A Delsarte–Yudin test of an eigenspace embedding of the Taylor graph of the Higman–Sims group as a ground state of exp(−2r)/r on S²¹

N = 352 classical particles lie on the unit sphere in ℝ²², and r is the chord between two. The energy E sums exp(−2r)/r over all 61776 pairs, and E₀ is its minimum. The candidate is the vertices of the Taylor graph of the Higman–Sims group, which is distance-regular with intersection array {175, 72, 1; 1, 72, 175}, projected on the eigenspace 35 of its adjacency matrix and normalized.

Bounds are rounded outwards (lower ones down, upper ones up). Unlike other decimals, differences from a bound (also as percentages) use its printed value.

A vertex has 175, 175, 1 others at graph distances 1, 2, 3. The eigenvalue equation for the inner products t_i at distance i reads 175t₁ = 35, 1 + 102t₁ + 72t₂ = 35t₁, 72t₁ + 102t₂ + t₃ = 35t₂, so they are 1/5, −1/5, −1. Their squares sum to 16 over all vertices, which confirms the dimension 352/16 = 22.

Write exp(−2r)/r as f(t), with t = x·y = 1 − r²/2. The zonal polynomials of S²¹ are P₁ = t, P₂ = (22t² − 1)/21, P₃ = (8t³ − t)/7, P₄ = (208t⁴ − 48t² + 1)/161, P₅ = (728t⁵ − 260t³ + 15t)/483, … Decimals are calculated from unrounded values, and then rounded.
t | partners n | f | P₂ | P₃ | P₄ | P₅
−1 | 1 | 0.00915782 | 1 | −1 | 1 | −1
−1/5 | 175 | 0.0291261 | −1/175 | 17/875 | −367/100625 | −1201/503125
1/5 | 175 | 0.0629872 | −1/175 | −17/875 | −367/100625 | 1201/503125
So E/N = ½ Σ n f = 8.06449. The candidate's structure factors S_k = 1 + Σ n P_k are S₁ = 0, S₂ = 0, S₃ = 0, S₄ = 416/575, S₅ = 0, so it's a 3-design. Any configuration's S_k are sums of squares, and for h = Σ c_k P_k,
2E/N = 352c₀ − h(1) + Σ n (f − h) + Σ_(k≥1) c_k S_k.
A bound needs h ≤ f and c₁, c₂, … ≥ 0.

Interpolating f at its own −1, −1/5, −1/5, 1/5, 1/5 gives Newton coefficients 0.00915782, 0.0249603, 0.0309714, 0.0469306, 0.0618832, and h = 0.0468906 + 0.0949539 P₁ + 0.115363 P₂ + 0.106042 P₃ + 0.0478999 P₄. It proves E₀/N ≥ 8.0471, and misses the candidate by (c₄S₄)/2 ≈ 0.017.

In an ideal 4-design, the 351 partners would have Σt = −1, Σt² = 15, Σt³ = −1, Σt⁴ = 1. Radau quadrature puts them at −1 and the roots of 24t² + t − 1, that is at −1, −0.226, 0.1844, with weights 0.36, 159.07, 191.57. Let h touch f nearby. The divided differences of f at −1, −1/4, −1/4, 1/5, 1/5 are
order 0: 0.00915782, 0.0267713, 0.0267713, 0.0629872, 0.0629872
order 1: 0.0234847, 0.0445719, 0.0804796, 0.138958
order 2: 0.0281163, 0.0797949, 0.129953
order 3: 0.0430656, 0.111462
order 4: 0.0569973
Newton's products expand as
t + 1 = 1 + P₁
(t + 1)(t + 1/4) = 13/44 + (5/4) P₁ + (21/22) P₂
(t + 1)(t + 1/4)² = 23/176 + (11/16) P₁ + (63/44) P₂ + (7/8) P₃
(t + 1)(t + 1/4)²(t − 1/5) = 9/1760 + (9/80) P₁ + (10773/22880) P₂ + (91/80) P₃ + (161/208) P₄
So h = 0.046869 + 0.0946498 P₁ + 0.115337 P₂ + 0.102517 P₃ + 0.0441181 P₄. The slack f − h = (t + 1)(t + 1/4)²(t − 1/5)² f⁽⁵⁾(ξ)/120 is nonnegative, like every derivative of f. Hence E₀/N ≥ (352c₀ − h(1))/2 ≈ (352 × 0.046869 − 0.403491)/2, and
8.0471 ≤ E₀/N ≤ 8.0645.

These bounds differ by 0.0174, which is 7.7% of the 0.226 saved over random positions. Of the slack, 7.7% comes from t = −1/5 and 92.3% from S₄.

Lower degrees give 7.29 (degree 1, contacts at −0.003), 7.66 (degree 2, contacts at −1, 0.04) and 8.039 (degree 3, contacts at −0.241, 0.177).